Seven quantum particles joined as a network of 9 bonds: bounds from springs

Seven distinguishable particles of mass 1 move in the three-dimensional continuum at zero total momentum. They are bonded along 12, 16, 17, 23, 34, 35, 36, 45, 56, and H = Σpᵢ²/2mᵢ + Σ_bonds v(r), with ħ = 1. Bound the ground-state energy E for v = −1/√r and v = r⁴.

Bounds are rounded outwards (lower ones down, upper ones up), and the constants in their formulas in the safe direction. Percentages come from the printed numbers.

If the kinetic energy is at least Σap², with each p conjugate to its bond, then E is at least the sum of the lowest levels e(a) of ap² + v. The naive split divides each particle's 1/2m equally among its bonds. Any springs kr²/2 on the bonds give a split that wastes nothing: if their ground state has ⟨r²⟩ = (3/2)D on a bond, then a = kD²/2 and p = Σₗ⟨rₗ·r⟩pₗ/⟨r²⟩ (optimized Hall–Post). In the tables D, a and e are rounded down in turn, and sums count each bond of a row. For k = 1 the normal modes' z = ω² solve (z² − 6z + 7)(z⁴ − 12z³ + 48z² − 72z + 29) = 0, and are 0.624, 1.59, 2.40, 3.60, 4.41, 5.38, so Σω = ΣD ≈ 9.92.
bonds | naive a | D | a
12 | 1/6 + 1/4 = 5/12 | 1.15669 | 0.66896
16 | 1/6 + 1/6 = 1/3 | 1.11797 | 0.62492
17 | 1/6 + 1/2 = 2/3 | 1.32489 | 0.87766
23 | 1/4 + 1/8 = 3/8 | 1.13263 | 0.64142
34 | 1/8 + 1/4 = 3/8 | 1.07511 | 0.57793
35 | 1/8 + 1/6 = 7/24 | 0.96742 | 0.46795
36 | 1/8 + 1/6 = 7/24 | 0.99158 | 0.49161
45 | 1/4 + 1/6 = 5/12 | 1.10032 | 0.60535
56 | 1/6 + 1/6 = 1/3 | 1.04900 | 0.55020

For v = −1/√r, scaling gives e(a) ≥ −0.438042/a^(1/3). The best springs obey k ∝ 1/D^(5/4), solved by iteration (0.06 s) and rounded.
bond | naive e | e at k = 1 | tuned k | D | a | e
12 | −0.5865 | −0.5009 | 0.66 | 1.4093 | 0.6554 | −0.5043
16 | −0.6318 | −0.5124 | 0.72 | 1.3151 | 0.6226 | −0.5130
17 | −0.5015 | −0.4576 | 0.43 | 1.9861 | 0.8480 | −0.4628
23 | −0.6075 | −0.5080 | 0.71 | 1.3278 | 0.6258 | −0.5122
34 | −0.6075 | −0.5259 | 0.83 | 1.1727 | 0.5707 | −0.5281
35 | −0.6606 | −0.5643 | 1 | 1.0084 | 0.5084 | −0.5489
36 | −0.6606 | −0.5551 | 0.95 | 1.0496 | 0.5232 | −0.5437
45 | −0.5865 | −0.5179 | 0.8 | 1.2054 | 0.5811 | −0.5250
56 | −0.6318 | −0.5346 | 0.89 | 1.1105 | 0.5487 | −0.5351
Summing over bonds gives E ≥ −5.4743 (naive), −4.6767 (k = 1) and −4.6731 (tuned k). Parabolas α + 0.0395 kr²/2 that touch v lie above it, so envelope theory gives Σα + (3/2)Σω ≤ −6.4115 + 12.9083 × √0.0395, and E ≤ −3.8460. A Gaussian with variances sD has ⟨H⟩ ≤ 3.2271/s − 7.3110/s^(1/4), so E ≤ −4.5366 at s = 2.13. Write it as exp(−ρ²/4s). Any function of this hyperradius ρ sees at most −0.71714∇² − 14.792/√ρ in 18 dimensions, the operator that reproduces those terms, so E ≤ −4.5613.
Thus −4.6731 ≤ E ≤ −4.5613. Relative to the best upper bound, the three splits fall short by 20%, 2.5% and 2.5%, and the envelope misses by 16%. Tuning the springs closes 3% of the gap left at k = 1.

For v = r⁴, scaling gives e(a) ≥ 3.79967 a^(2/3). The best springs obey k ∝ D, solved by iteration (0.06 s) and rounded.
bond | naive e | e at k = 1 | tuned k | D | a | e
12 | 2.119 | 2.90633 | 0.91 | 1.21539 | 0.67211 | 2.91545
16 | 1.826 | 2.77733 | 0.89 | 1.18613 | 0.62607 | 2.78074
17 | 2.899 | 3.48307 | 1 | 1.32958 | 0.88389 | 3.49954
23 | 1.975 | 2.82601 | 0.9 | 1.20014 | 0.64815 | 2.84574
34 | 1.975 | 2.63630 | 0.87 | 1.15596 | 0.58126 | 2.64642
35 | 1.671 | 2.29022 | 0.8 | 1.05964 | 0.44913 | 2.22840
36 | 1.671 | 2.36678 | 0.81 | 1.08401 | 0.47590 | 2.31609
45 | 2.119 | 2.71904 | 0.89 | 1.17753 | 0.61702 | 2.75388
56 | 1.826 | 2.55128 | 0.86 | 1.13830 | 0.55716 | 2.57275
Summing over bonds gives E ≥ 18.081 (naive), 24.55636 (k = 1) and 24.55901 (tuned k). Parabolas α + 3.99 kr²/2 that touch v lie below it, so envelope theory gives Σα + (3/2)Σω ≥ −6.980 + 13.994 × √3.99, and E ≥ 20.972. A Gaussian with variances sD has ⟨H⟩ ≤ 3.4987/s + 186.14 s², so E ≤ 24.869 at s = 0.211. Functions of its hyperradius see at most −0.77749∇² + 0.51706 ρ⁴ in 18 dimensions, so E ≤ 24.787.
Thus 24.55901 ≤ E ≤ 24.787. Relative to the best upper bound, the three splits fall short by 27%, 0.93% and 0.92%, and the envelope misses by 15%. Tuning the springs closes 1% of the gap left at k = 1.